A lower bound worked in full for the 1-hydroxyvinyl radical (H₂CCOH) with its C1–C2–O–H3 dihedral at 60°, (3e, 3o)

The model geometry is C1, with these bond lengths in Å: C1–C2 1.32; C2–O 1.31; C1–H1 1.09; C1–H2 1.09; O–H3 0.97. Angles: O–C2–C1 136°, H1–C1–C2 122°, H2–C1–C2 121°, H3–O–C2 113°. Dihedrals: O–C2–C1–H1 6°, H2–C1–C2–O −176°, H3–O–C2–C1 30°. From there the two halves turn rigidly about C2–O, until the dihedral C1–C2–O–H3 is 60°. H is the Coulomb Hamiltonian of 3 electrons in the 3 natural orbitals of a doublet CASSCF/def2-SVP solution, with 10 inner orbitals kept full.

Orbitals (main atomic weights):
1: π(C1–C2); C1 2p 54%, C2 2p 43%
2: on C2; C2 2p 66%, C2 2s 18%
3: π*(C1–C2); C2 2p 52%, C1 2p 45%

With E_pq = Σ_σ a†_pσ a_qσ, and leaving out the constant energy of the nuclei and inner orbitals, H = Σ h_pq E_pq + ½ Σ (pq|rs)(E_pq E_rs − δ_qr E_ps). The integrals below, rounded to whole millihartrees (mEh), define this finite model, whose lower bounds say nothing about the continuum. Those not related to them by permutation symmetry are zero.
h₁₁ = −1223, h₂₂ = −1172, h₃₃ = −941, h₁₂ = −16, h₁₃ = 79, h₂₃ = 6
(11|11) = 460, (22|22) = 581, (33|33) = 488, (11|22) = 392, (11|33) = 461, (22|33) = 429
(12|12) = 19, (13|13) = 135, (23|23) = 30
(11|13) = 9, (11|23) = −8, (12|13) = −13, (12|22) = 16, (12|23) = −19, (12|33) = 2, (13|22) = −104, (13|23) = −3, (13|33) = −12, (22|23) = 4, (23|33) = −5

Enclose its lowest doublet energy E by a trial state and a certificate short enough to check.

Energy bounds are rounded outwards (lower ones down, upper ones up), and floors on eigenvalues and the certificate's constant are rounded down. Gaps come from the printed energies.

The determinant Φ with occupations |210⟩ has E₀ = 2h₁₁ + h₂₂ + (11|11) + 2(11|22) − (12|12) = −2393. These orthogonal functions have its spin:
E₃₁²Φ/2, with coupling to Φ (13|13) = 135, lies −2h₁₁ + 2h₃₃ − (11|11) + (33|33) − 2(11|22) + 2(22|33) + (12|12) − (23|23) = 655 above it
E₃₂E₂₁Φ, with squared norm 2 and coupling to Φ h₁₃ + (11|13) + (12|23) + (13|22) = −35
On Φ and these, H − E₀ has the lower triangle [0; 135, 655; −35, 1, 584]. The coefficients 1, −0.2, 0.05 give E ≤ −2393 − 29.86/1.045 ≤ −2421.57. Full CI, which is numerically exact, gives E ≤ −2423.059, so the correlation energy E₀ − E is 30.059 mEh.

On 3 electrons, H is a sum over pairs of K = (h + h′)/2 + v, where h and h′ act on the pair's two electrons and v is their repulsion. A doublet has on average 1.5 singlet and 1.5 triplet pairs. Each costs at least K's lowest eigenvalue for its spin (the D condition). The normalized pair 11 has 2×(−1223)/2 + 460 = −763.0, and 12 has (−1223 − 1172)/2 + 392 ± 19. Here are K's blocks, as rounded lower triangles, each with a floor on its eigenvalues that was proved by exact elimination.
Singlet 11, 12, 13, 22, 23, 33: [−763.0; −11.3, −786.5; 68.6, −18.0, −486.0; 19.0, 11.3, −26.9, −591.0; −18.4, −83.5, −9.0, 9.9, −597.5; 135.0, −4.2, 38.9, 30.0, −2.8, −453.0] ≥ −833.5
Triplet 12, 13, 23: [−824.5; 8.0, −756.0; 45.5, −3.0, −657.5] ≥ −837.0
So E ≥ −1.5×833.5 − 1.5×837.0 ≥ −2505.8, a gap of 275% of the correlation energy.

Holes give the Q condition. The full shell has the Fock elements F₁₁ = −1223 + 460 + 2×392 − 19 + 2×461 − 135 = 789, F₂₂ = −1172 + 581 + 2×392 − 19 + 2×429 − 30 = 1002, F₃₃ = −941 + 488 + 2×461 − 135 + 2×429 − 30 = 1162, F₁₂ = 7, F₁₃ = −113 and F₂₃ = 2, and the energy tr(h + F) = −383. Its 3 holes have −F for h and the same repulsion, and form 1.5 singlet and 1.5 triplet pairs.
Singlet 11, 12, 13, 22, 23, 33: [−329.0; −4.9, −484.5; 92.6, −22.0, −379.5; 19.0, 17.7, −26.9, −421.0; −18.4, −66.5, −4.5, 4.2, −623.0; 135.0, −4.2, 62.9, 30.0, −8.5, −674.0] ≥ −725.5
Triplet 12, 13, 23: [−522.5; 4.0, −649.5; 28.5, 1.5, −683.0] ≥ −688.0
So E ≥ −383 − 1.5×725.5 − 1.5×688.0 ≥ −2503.3, a gap of 267%.

Subtracting squares first does better. Let γ_pq = ⟨E_pq⟩ and Γ_pq,rs = Σ_στ ⟨a†_pσ a†_qτ a_sτ a_rσ⟩ = Γ_qp,sr = Γ_rs,pq in a real state, so that ⟨H⟩ = Σ h_pq γ_pq + ½ Σ (pr|qs) Γ_pq,rs. ‖B‖² is ⟨B†B⟩ summed over any spin components, P†_pq = a†_p↑a†_q↓ + a†_q↑a†_p↓ (one term if p = q), and σ_pq = a†_p σ a_q with Pauli's matrices.
s₁ = ‖P†₁₃ + 0.96P†₁₁ + 0.21P†₃₃ − 0.05P†₂₃‖² = 2.9707 − 1.9216γ₁₁ − 0.0025γ₂₂ − 1.0466γ₃₃ + 0.1γ₁₂ − 2.34γ₁₃ + 0.021γ₂₃ + 0.4608Γ₁₁,₁₁ + Γ₁₃,₁₃ + Γ₁₃,₃₁ + 0.0025Γ₂₃,₂₃ + 0.0025Γ₂₃,₃₂ + 0.02205Γ₃₃,₃₃ + 1.92Γ₁₁,₁₃ − 0.096Γ₁₁,₂₃ + 0.2016Γ₁₁,₃₃ − 0.1Γ₁₃,₂₃ − 0.1Γ₁₃,₃₂ + 0.42Γ₁₃,₃₃ − 0.021Γ₂₃,₃₃
s₂ = ‖P†₁₃ − 0.97P†₂₂ − 0.22P†₁₂ + 0.04P†₂₃‖² = 3.0409 − 1.0484γ₁₁ − 0.9909γ₂₂ − 1.0016γ₃₃ − 0.5068γ₁₂ + 0.0176γ₁₃ + 0.5176γ₂₃ + 0.0484Γ₁₂,₁₂ + 0.0484Γ₁₂,₂₁ + Γ₁₃,₁₃ + Γ₁₃,₃₁ + 0.47045Γ₂₂,₂₂ + 0.0016Γ₂₃,₂₃ + 0.0016Γ₂₃,₃₂ − 0.44Γ₁₂,₁₃ + 0.4268Γ₁₂,₂₂ − 0.0176Γ₁₂,₂₃ − 0.44Γ₁₂,₃₁ − 0.0176Γ₁₂,₃₂ − 1.94Γ₁₃,₂₂ + 0.08Γ₁₃,₂₃ + 0.08Γ₁₃,₃₂ − 0.0776Γ₂₂,₂₃
s₃ = ‖σ₁₃ − 0.2σ₃₁ + 0.11σ₂₂ + 0.03σ₂₁‖² = 0.1227γ₁₁ + 0.0363γ₂₂ + 3γ₃₃ + 0.0198γ₁₂ − 0.0018Γ₁₂,₁₂ − 0.0009Γ₁₂,₂₁ − 2.08Γ₁₃,₁₃ − 1.04Γ₁₃,₃₁ − 0.0363Γ₂₂,₂₂ − 0.18Γ₁₁,₂₃ + 1.2Γ₁₁,₃₃ + 0.024Γ₁₂,₁₃ − 0.0198Γ₁₂,₂₂ − 0.352Γ₁₂,₂₃ + 0.012Γ₁₂,₃₁ − 0.176Γ₁₂,₃₂
s₄ = ‖P†₂₂ + 0.18P†₁₁‖² = 1.0324 − 0.0324γ₁₁ − γ₂₂ + 0.0162Γ₁₁,₁₁ + 0.5Γ₂₂,₂₂ + 0.18Γ₁₁,₂₂
s₅ = ‖P†₁₃ + 0.9P†₂₂ + 0.54P†₁₂ − 0.15P†₂₃‖² = 3.4382 − 1.2916γ₁₁ − 1.1241γ₂₂ − 1.0225γ₃₃ − 0.672γ₁₂ + 0.162γ₁₃ − 0.81γ₂₃ + 0.2916Γ₁₂,₁₂ + 0.2916Γ₁₂,₂₁ + Γ₁₃,₁₃ + Γ₁₃,₃₁ + 0.405Γ₂₂,₂₂ + 0.0225Γ₂₃,₂₃ + 0.0225Γ₂₃,₃₂ + 1.08Γ₁₂,₁₃ + 0.972Γ₁₂,₂₂ − 0.162Γ₁₂,₂₃ + 1.08Γ₁₂,₃₁ − 0.162Γ₁₂,₃₂ + 1.8Γ₁₃,₂₂ − 0.3Γ₁₃,₂₃ − 0.3Γ₁₃,₃₂ − 0.27Γ₂₂,₂₃

In ⟨H⟩ − 91.5s₁ − 63.9s₂ − 84.8s₃ − 68.8s₄ − 10s₅, these coefficients change:
constant: −2.9707×91.5 − 3.0409×63.9 − 1.0324×68.8 − 3.4382×10 ≥ −571.55
γ₁₁: −1223 + 1.9216×91.5 + 1.0484×63.9 − 0.1227×84.8 + 0.0324×68.8 + 1.2916×10 ≈ −975.44
γ₂₂: −1172 + 0.0025×91.5 + 0.9909×63.9 − 0.0363×84.8 + 68.8 + 1.1241×10 ≈ −1031.49
γ₃₃: −941 + 1.0466×91.5 + 1.0016×63.9 − 3×84.8 + 1.0225×10 ≈ −1025.41
γ₁₂: −32 − 0.1×91.5 + 0.5068×63.9 − 0.0198×84.8 + 0.672×10 ≈ −3.72
γ₁₃: 158 + 2.34×91.5 − 0.0176×63.9 − 0.162×10 ≈ 369.37
γ₂₃: 12 − 0.021×91.5 − 0.5176×63.9 + 0.81×10 ≈ −14.9
Γ₁₁,₁₁: 230 − 0.4608×91.5 − 0.0162×68.8 ≈ 186.72
Γ₁₂,₁₂: 392 − 0.0484×63.9 + 0.0018×84.8 − 0.2916×10 ≈ 386.14
Γ₁₂,₂₁: 19 − 0.0484×63.9 + 0.0009×84.8 − 0.2916×10 ≈ 13.07
Γ₁₃,₁₃: 461 − 91.5 − 63.9 + 2.08×84.8 − 10 ≈ 471.98
Γ₁₃,₃₁: 135 − 91.5 − 63.9 + 1.04×84.8 − 10 ≈ 57.79
Γ₂₂,₂₂: 290.5 − 0.47045×63.9 + 0.0363×84.8 − 0.5×68.8 − 0.405×10 ≈ 225.07
Γ₂₃,₂₃: 429 − 0.0025×91.5 − 0.0016×63.9 − 0.0225×10 ≈ 428.44
Γ₂₃,₃₂: 30 − 0.0025×91.5 − 0.0016×63.9 − 0.0225×10 ≈ 29.44
Γ₃₃,₃₃: 244 − 0.02205×91.5 ≈ 241.98
Γ₁₁,₁₃: 18 − 1.92×91.5 = −157.68
Γ₁₁,₂₂: 19 − 0.18×68.8 ≈ 6.62
Γ₁₁,₂₃: −26 + 0.096×91.5 + 0.18×84.8 ≈ −1.95
Γ₁₁,₃₃: 135 − 0.2016×91.5 − 1.2×84.8 ≈ 14.79
Γ₁₂,₁₃: −16 + 0.44×63.9 − 0.024×84.8 − 1.08×10 ≈ −0.72
Γ₁₂,₂₂: 32 − 0.4268×63.9 + 0.0198×84.8 − 0.972×10 ≈ −3.31
Γ₁₂,₂₃: −38 + 0.0176×63.9 + 0.352×84.8 + 0.162×10 ≈ −5.41
Γ₁₂,₃₁: −26 + 0.44×63.9 − 0.012×84.8 − 1.08×10 ≈ −9.7
Γ₁₂,₃₂: −208 + 0.0176×63.9 + 0.176×84.8 + 0.162×10 ≈ −190.33
Γ₁₃,₂₂: −38 + 1.94×63.9 − 1.8×10 ≈ 67.97
Γ₁₃,₂₃: 4 + 0.1×91.5 − 0.08×63.9 + 0.3×10 ≈ 11.04
Γ₁₃,₃₂: −6 + 0.1×91.5 − 0.08×63.9 + 0.3×10 ≈ 1.04
Γ₁₃,₃₃: −24 − 0.42×91.5 = −62.43
Γ₂₂,₂₃: 8 + 0.0776×63.9 + 0.27×10 ≈ 15.66
Γ₂₃,₃₃: −10 + 0.021×91.5 ≈ −8.08
Sharing each, unrounded, among its equal moments gives new integrals, and a new K.
Singlet 11, 12, 13, 22, 23, 33: [−602.00; −1.32, −604.25; 19.09, −8.93, −470.65; 6.62, −3.66, 48.06, −581.36; −1.38, −5.53, 5.11, 5.81, −570.56; 14.79, −4.24, 86.45, 30.00, −10.98, −541.44] ≥ −605.78
Triplet 12, 13, 23: [−630.39; 0.77, −586.23; 0.12, 4.07, −629.45] ≥ −630.41
So E ≥ −571.55 − 1.5×605.78 − 1.5×630.41 ≥ −2425.84, a gap of 9.3%, and with the short trial state −2425.84 ≤ E ≤ −2421.57.

What each square buys, with the weights optimized afresh each time:
square | E ≥ with those up to it | E ≥ with all but it
s₁ | −2465.1 | −2490.9
s₂ | −2447.8 | −2445.6
s₃ | −2447.0 | −2445.0
s₄ | −2428.9 | −2447.0
s₅ | −2425.8 | −2428.9

A semidefinite program over all squares of aa, a†a† and a†a (DQG) certifies −2424.294 (a gap of 4.1%, in 0.01 s). Adding T1 and T2′, the sums of two squares of cubic operators whose three-electron terms cancel, gives −2423.060 (exact but for rounding).